Band bottom of a square array of quantum dots with plane group p4

A particle in the infinite continuum has H = −∇²/(4π²) + V. The cell is spanned by perpendicular vectors of length 1. With centres in fractional coordinates, V = −2.5 in discs of radius 0.21 centred at (0.2, 0.35), (0.35, 0.8), (0.65, 0.2) and (0.8, 0.65); and V = 0 elsewhere. Bound its least energy E₀.

Bounds are rounded outwards (lower ones down, upper ones up), and each term in a sum's upper bound is rounded up. Percentage widths come from the printed numbers.

The discs fill f = 4×π×0.21² ≈ 0.554177 of the cell. So ⟨V⟩ ≈ −1.38544, its variance is σ² ≈ 1.544, and −2.5 ≤ E₀ ≤ −1.385. Wave vectors are listed in the reciprocal basis, so exp(2πi G·r) is periodic for integers G = (h, j), and |G|² = h² + j². The ground state is periodic, and every wave but the constant has kinetic energy t = |G|² ≥ 1. Temple's bound fails, since 1 − 2.5 doesn't exceed ⟨V⟩. Capping all those t at 1 lowers H to 1 + V minus the projector on the constant. So E is a lower bound if 1 + V − E is positive, with harmonic mean at least 1. At E = −2.146 that mean is 1/(0.554177/0.646 + 0.445823/3.146) ≈ 1.0004.

The Fourier coefficients are V(G) = V f F S, where F = 2J₁(x)/x at x = 2π|G| × radius, and S is the mean of exp(−2πi G·r) over the centres. Let w sum |V(G)|² over a set of equivalent G, so that by Parseval the w total σ². Among the first shells, it vanishes for (1, 3). Off the constant, H ≥ t − 2.5, so by the Schur complement any E below −1.5 with Σ w/(t − 2.5 − E) ≤ ⟨V⟩ − E is a lower bound. Try E = −1.92, with F and w calculated from unrounded values:

G | count | t | x | F | S | w | w/(t − 0.58) ≤
(1, 0) | 4 | 1 | 1.32 | 0.798 | −0.139 | 0.09489 | 0.2260
(1, 1) | 4 | 2 | 1.87 | 0.624 | −0.182 | 0.09848 | 0.0694
(2, 0) | 4 | 4 | 2.64 | 0.348 | −0.559 | 0.2913 | 0.0852
(2, 1) | 4 | 5 | 2.95 | 0.242 | −0.5 | 0.1126 | 0.0255
(1, 2) | 4 | 5 | 2.95 | 0.242 | 0.880 | 0.3489 | 0.0790
(2, 2) | 4 | 8 | 3.73 | 0.022 | 0.25 | 0.000227 | 0.0001
(3, 0) | 4 | 9 | 3.96 | −0.025 | 0.071 | 2.48×10⁻⁵ | 0.0001
(3, 1) | 4 | 10 | 4.17 | −0.062 | 0.769 | 0.0174 | 0.0019

The remaining 0.5802, or 38% of σ², has t ≥ 13 and adds at most 0.0468. The total, 0.5340, is under ⟨V⟩ − E ≥ 0.5345, so E₀ ≥ −1.92, which beats −2.146.

In real space, cut out a disc of radius 0.237 around each dot, with a free (Neumann) wall, which can only lower the energy. These don't overlap, and H ≥ 0 between them. At E = −2.018 the radial solution J₀(qr) has q ≈ 4.362, no node, and u′/u ≈ −2.242 at r = 0.21. The outer solution, with decay rate 8.926 and no slope at the wall, has the lower value −2.243 there. Joined, they make a positive u with Hu ≥ Eu, so E₀ ≥ −2.018, which is no better than −1.92.

Now keep all waves below t = Λ, and write [g] for a function's matrix in them. Schur's bound subtracts ([V²] − [V]²)/(Λ − 2.5 − E) from [V]. Capping the kinetic energy at Λ replaces [V] by [1/(Λ + V − E)]⁻¹ − Λ + E, since a positive g is at least [1/g]⁻¹. Either way, E is a lower bound if t plus that matrix has no eigenvalue below E.

waves | Λ | Ritz (upper) | Schur | capped | width/(⟨V⟩ − E₀) | time
1 | 1 | −1.38 | −2.69 | −2.15 | 292% | 2 ms
9 | 4 | −1.47 | −1.90 | −1.77 | 114% | 3 ms
21 | 8 | −1.634 | −1.703 | −1.694 | 23% | 4 ms
69 | 25 | −1.645 | −1.658 | −1.658 | 4.9% | 7 ms
193 | 64 | −1.6484 | −1.6515 | −1.6514 | 1.1% | 33 ms
593 | 193 | −1.64935 | −1.64989 | −1.64989 | 0.20% | 0.5 s

So −1.64989 ≤ E₀ ≤ −1.64935. The table's percentages take ⟨V⟩ − E₀ as 0.26391. From 69 waves on, the width falls about as Λ^−1.6. The Ritz state has kinetic energy 0.21, and 74% of its weight in the discs, which fill 55%.

Second-order perturbation theory has Σw/t ≈ 0.0949 + 0.0492 + 0.0728 + 0.0225 + 0.0698 + 3×10⁻⁵ + 3×10⁻⁶ + 0.0017, plus at most 0.0447. Its energy, in [−1.742, −1.696], is provably too low.

At other strengths:

V scaled by | ⟨V⟩ | capped, one wave | E₀ from 193 waves
−1 | 1.385 | 0.454 | [1.0000, 1.0028]
0.25 | −0.346 | −0.431 | [−0.3660, −0.3657]
1 | −1.385 | −2.146 | [−1.6514, −1.6484]
4 | −5.542 | −9.579 | [−8.130, −8.109]